Which solvable potential comes closest to the field of an exponential charge?

In the continuum in three dimensions, H = −½∇² + V(r) in atomic units, with V(r) = −1/r + (1/r + 0.1)e^(−0.2r). With n radial nodes, bound the levels (n = 0, ℓ = 1), (n = 1, ℓ = 0), (n = 0, ℓ = 2) and (n = 2, ℓ = 0) by pointwise comparison with solvable potentials. Errors, in brackets, are relative to the binding energy.

Bounds are rounded outwards (lower ones down, upper ones up). Errors and the gap come from the printed numbers.

Let U be V plus the centrifugal term. If U − W ≥ c everywhere, min–max puts each level above c plus W's level, and U − W ≤ c puts it below. Each c is proved in interval arithmetic, for rounded parameters. Only some of the forms tried are listed. On each side the last is the best, leaving aside any that barely improves on a simpler one. Errors are measured from the middle of the node count's interval.

For n = 0, ℓ = 1, U = −1/r + (1/r + 0.1)e^(−0.2r) + 1/r², and a validated node count gives −0.048472 < E < −0.048471.
- The Coulomb form, W = ½[s(s − 1)/r² − b/r], has the level ½[−b²/(2n + 2s)²]. With s = 2 and b = 0.743: W = 1/r² − 0.3715/r and U − W ≥ −0.03599, tightest at r ≈ 11. Adding ½[−(0.743/4)²] ≈ −0.01725 gives E ≥ −0.0533 (10%).
- The Pöschl–Teller form, W = ½[α²s(s − 1)/sinh²(αr) − α²b(b + 1) sech²(αr)], has the level ½[−α²(b − s − 2n)²] if b > s + 2n. With α = 0.065, s = 1.92 and b = 4.81: W = 0.00373152/sinh²(0.065r) − 0.05903613625 sech²(0.065r) and U − W ≥ −0.031097, tightest at r ≈ 6.8 and 16. Adding ½[−(0.065·2.89)²] ≈ −0.017644 gives E ≥ −0.04875 (0.57%).
- From below, the search found no gain from moving s away from 2 in the Coulomb form.
- Kratzer, with s = 3.77 and b = 2.34: W = 5.22145/r² − 1.17/r and U − W ≤ 0.00186, tightest at r ≈ 9.9 and 49. Adding ½[−(2.34/7.54)²] ≈ −0.048157 gives E ≤ −0.0462 (4.7%).
- Pöschl–Teller, with α = 0.045, s = 2 and b = 8.8: W = 0.002025/sinh²(0.045r) − 0.087318 sech²(0.045r) and U − W ≤ 0.00004, tightest at r ≈ 12 and ∞. Adding ½[−(0.045·6.8)²] ≈ −0.04682 gives E ≤ −0.0467 (3.7%).
- The trigonometric Rosen–Morse form, W = ½[s(s − 1)α²/sin²(αr) − bα cot(αr)], has the level ½[−b²/(2n + 2s)² + α²(n + s)²] inside a wall at π/α. With α = 0.064, s = 2.75 and b = 1.05: W = 0.009856/sin²(0.064r) − 0.0336 cot(0.064r) and U − W ≤ −0.045011, tightest at r ≈ 17. Adding ½[0.176² − (1.05/5.5)²] ≈ −0.002735 gives E ≤ −0.04774 (1.5%).
The gap is 2.1%. This is how far the two best curves lie from U:
r | 4.9 | 8.2 | 12 | 18 | 24
probability inside r | 2% | 15% | 46% | 86% | 98%
Pöschl–Teller, below | 0.00065 | 0.00011 | 0.00020 | 0.00004 | 0.00118
trigonometric Rosen–Morse, above | 0.00326 | 0.00024 | 0.00038 | 0.00006 | 0.00245

For n = 1, ℓ = 0, U = −1/r + (1/r + 0.1)e^(−0.2r), and a validated node count gives −0.039193 < E < −0.039192.
- Coulomb, with s = 1 and b = 0.732: W = −0.366/r and U − W ≥ −0.0365, tightest at r ≈ 11. Adding ½[−(0.732/4)²] ≈ −0.01674 gives E ≥ −0.0533 (36%).
- Pöschl–Teller, with α = 0.065, s = 0.97 and b = 5.12: W = −0.00006147375/sinh²(0.065r) − 0.06619392 sech²(0.065r) and U − W ≥ −0.030192, tightest at r ≈ 3.1 and 20. Adding ½[−(0.065·2.15)²] ≈ −0.009765 gives E ≥ −0.03996 (2.0%).
- Kratzer, with s = 3.41 and b = 2.31: W = 4.10905/r² − 1.155/r and U − W ≤ 0.0015, tightest at r ≈ 9.7 and 52. Adding ½[−(2.31/8.82)²] ≈ −0.034297 gives E ≤ −0.0327 (17%).
- Pöschl–Teller, with α = 0.039, s = 1 and b = 9.81: W = −0.08064805905 sech²(0.039r) and U − W ≤ 0.00003, tightest at r ≈ 16 and ∞. Adding ½[−(0.039·6.81)²] ≈ −0.03527 gives E ≤ −0.0352 (10%).
- Trigonometric Rosen–Morse, with α = 0.068, s = 1.76 and b = 0.744: W = 0.0030925312/sin²(0.068r) − 0.025296 cot(0.068r) and U − W ≤ −0.04488, tightest at r ≈ 4.0 and 22. Adding ½[0.18768² − (0.744/5.52)²] ≈ 0.00853 gives E ≤ −0.0363 (7.4%).

For n = 0, ℓ = 2, U = −1/r + (1/r + 0.1)e^(−0.2r) + 3/r², and a validated node count gives −0.035592 < E < −0.035591.
- Coulomb, with s = 3 and b = 1.18: W = 3/r² − 0.59/r and U − W ≥ −0.01905, tightest at r ≈ 15. Adding ½[−(1.18/6)²] ≈ −0.01934 gives E ≥ −0.0384 (7.9%).
- Pöschl–Teller, with α = 0.055, s = 2.8 and b = 5.59: W = 0.007623/sinh²(0.055r) − 0.05571762625 sech²(0.055r) and U − W ≥ −0.024027, tightest at r ≈ 21. Adding ½[−(0.055·2.79)²] ≈ −0.0117735 gives E ≥ −0.03581 (0.61%).
- Pöschl–Teller, with α = 0.039, s = 3 and b = 9.68: W = 0.004563/sinh²(0.039r) − 0.0786223152 sech²(0.039r) and U − W ≤ 0.00005, tightest at r ≈ 16 and ∞. Adding ½[−(0.039·6.68)²] ≈ −0.03394 gives E ≤ −0.0338 (5.0%).
- Kratzer, with s = 4.57 and b = 2.55: W = 8.15745/r² − 1.275/r and U − W ≤ 0.003778, tightest at r ≈ 13 and 32. Adding ½[−(2.55/9.14)²] ≈ −0.038919 gives E ≤ −0.03514 (1.3%).
- Trigonometric Rosen–Morse, with α = 0.031, s = 4.1 and b = 1.9: W = 0.006107155/sin²(0.031r) − 0.02945 cot(0.031r) and U − W ≤ −0.01657, tightest at r ≈ 11 and 22. Adding ½[0.1271² − (1.9/8.2)²] ≈ −0.018767 gives E ≤ −0.03533 (0.73%).

For n = 2, ℓ = 0, U = −1/r + (1/r + 0.1)e^(−0.2r), and a validated node count gives −0.02496 < E < −0.02495.
- Coulomb, with s = 1 and b = 1.18: W = −0.59/r and U − W ≥ −0.01905, tightest at r ≈ 15. Adding ½[−(1.18/6)²] ≈ −0.01934 gives E ≥ −0.0384 (54%).
- Pöschl–Teller, with α = 0.053, s = 0.94 and b = 6.7: W = −0.0000792138/sinh²(0.053r) − 0.072458155 sech²(0.053r) and U − W ≥ −0.02191, tightest at r ≈ 3.4 and 31. Adding ½[−(0.053·1.76)²] ≈ −0.00435 gives E ≥ −0.0263 (5.4%).
- Pöschl–Teller, with α = 0.029, s = 1 and b = 11.8: W = −0.06351232 sech²(0.029r) and U − W ≤ 0.00005, tightest at r ≈ 25 and ∞. Adding ½[−(0.029·6.8)²] ≈ −0.01944 gives E ≤ −0.0193 (23%).
- Kratzer, with s = 3.4 and b = 2.3: W = 4.08/r² − 1.15/r and U − W ≤ 0.00139, tightest at r ≈ 9.6 and 54. Adding ½[−(2.3/10.8)²] ≈ −0.02268 gives E ≤ −0.0212 (15%).
- Trigonometric Rosen–Morse, with α = 0.033, s = 2.3 and b = 1.3: W = 0.001628055/sin²(0.033r) − 0.02145 cot(0.033r) and U − W ≤ −0.02092, tightest at r ≈ 5.3 and 35. Adding ½[0.1419² − (1.3/8.6)²] ≈ −0.00136 gives E ≤ −0.0222 (11%).

By these comparisons, the step from (n = 0, ℓ = 1) up to (n = 1, ℓ = 0) is between 0.0077 and 0.0125, which proves their order.